Two electrons in a box, in one dimension

Two electrons (ħ = m = 1) move in the continuum between hard walls at x = ±3. They have the softened Coulomb repulsion w(r) = 1/√(r² + 0.25). E is the lowest singlet, and E′ the lowest triplet.

Bounds, including those on w, one-electron levels and Onsager's cost, are rounded outwards (lower ones down, upper ones up). Gaps come from the printed numbers.

The lowest one-electron levels are:
orbital | free wavenumber | energy | certified at least
1 | (1/6)π | 0.137 | 0.137
2 | (1/3)π | 0.548 | 0.548
3 | (1/2)π | 1.234 | 1.233
4 | (2/3)π | 2.193 | 2.193
Dropping w gives E ≥ 2 × 0.137 = 0.274, and w ≥ w(6) ≥ 0.166 raises that to 0.440.

Onsager: w is positive definite, so the two electrons with countercharges 0.7 and 0.7 at −1.25 and 1.25 have energy ≥ 0, self-terms included. In place of their repulsion, v gains 0.7w(|x + 1.25|) + 0.7w(|x − 1.25|), at a cost of ½(2 + 0.7² + 0.7²)w(0) + 0.49w(2.5) ≤ 3.173. The new levels give E ≥ 2 × 1.393 − 3.173 = −0.387, worse than dropping w.

A preliminary trial state gives E ≤ 1.05. Bazley's inequality w ≥ P[P(w + c)⁻¹P]⁻¹P − c holds for any projection P and shift c > 0. If P keeps the orbital products with energy under the cutoff 1.05 + c, all others stay at or above 1.05, and a finite matrix gives the bound. For the orbitals (1,1) alone, ⟨w⟩ ≈ 0.985 would become 1/0.6518 − 0.7 ≈ 0.834 at c = 0.7. The cutoff 1.75 keeps (1,1), (1,2), (1,3) and (2,2), where 1/(w + 0.7) ≈ [[0.652, 0, 0.104, −0.135], [0, 0.591, 0, 0], [0.104, 0, 0.666, −0.149], [−0.135, 0, −0.149, 0.735]]. From unrounded entries and orbital energies, H becomes [[1.1928, 0, −0.1959, 0.2572], [0, 1.6783, 0, 0], [−0.1959, 0, 2.2661, 0.2863], [0.2572, 0, 0.2863, 1.8614]], which gives 1.039. The final trial state's main configurations in the first eight orbitals have these uncertified weights.
orbitals | energy | in that matrix's lowest state | in the final trial state
(1,1) | 2 × 0.137 = 0.274 | 0.8161 | 0.7985
(2,2) | 2 × 0.548 = 1.096 | 0.1315 | 0.1427
(1,3) | 0.137 + 1.233 = 1.370 | 0.0524 | 0.0566
(3,3) | 2 × 1.233 = 2.466 | left out | 0.0014
(2,4) | 0.548 + 2.193 = 2.741 | left out | 0.0005
all others | – | under 0.0005 | 0.0003

Rayleigh–Ritz gives upper bounds, and gaps are relative to w's effect, 0.771.
c | cutoff | states | lower | upper | gap | time
0.7 | 1.75 | 4 | 1.039 | 1.051 | 1.6% | 20 ms
3 | 4.05 | 11 | 1.0445 | 1.0465 | 0.26% | 20 ms
10 | 11.05 | 30 | 1.045133 | 1.045221 | 0.011% | 20 ms
30 | 31.05 | 87 | 1.0451628 | 1.0451658 | 0.00039% | 30 ms
So 1.0451628 ≤ E ≤ 1.0451658. The trial state has ⟨w⟩ ≈ 0.586 and largest natural occupations 1.704, 0.286, 0.009, under 0.001.

The same method encloses the other state.
state | bound without w | main orbitals and weight | lower | upper | minus E
lowest triplet | 0.685 | (1,2), 98% | 1.1510465 | 1.1510476 | [0.1058807, 0.1058848]

Other repulsions give:
w | E | E′ − E
0.1/√(r² + 0.25) | [0.37050, 0.37051] | [0.36436, 0.36438]
0.25/√(r² + 0.25) | [0.50671, 0.50672] | [0.30105, 0.30107]
0.5/√(r² + 0.25) | [0.71122, 0.71123] | [0.21470, 0.21472]
1.5/√(r² + 0.25) | [1.31018, 1.31019] | [0.05327, 0.05329]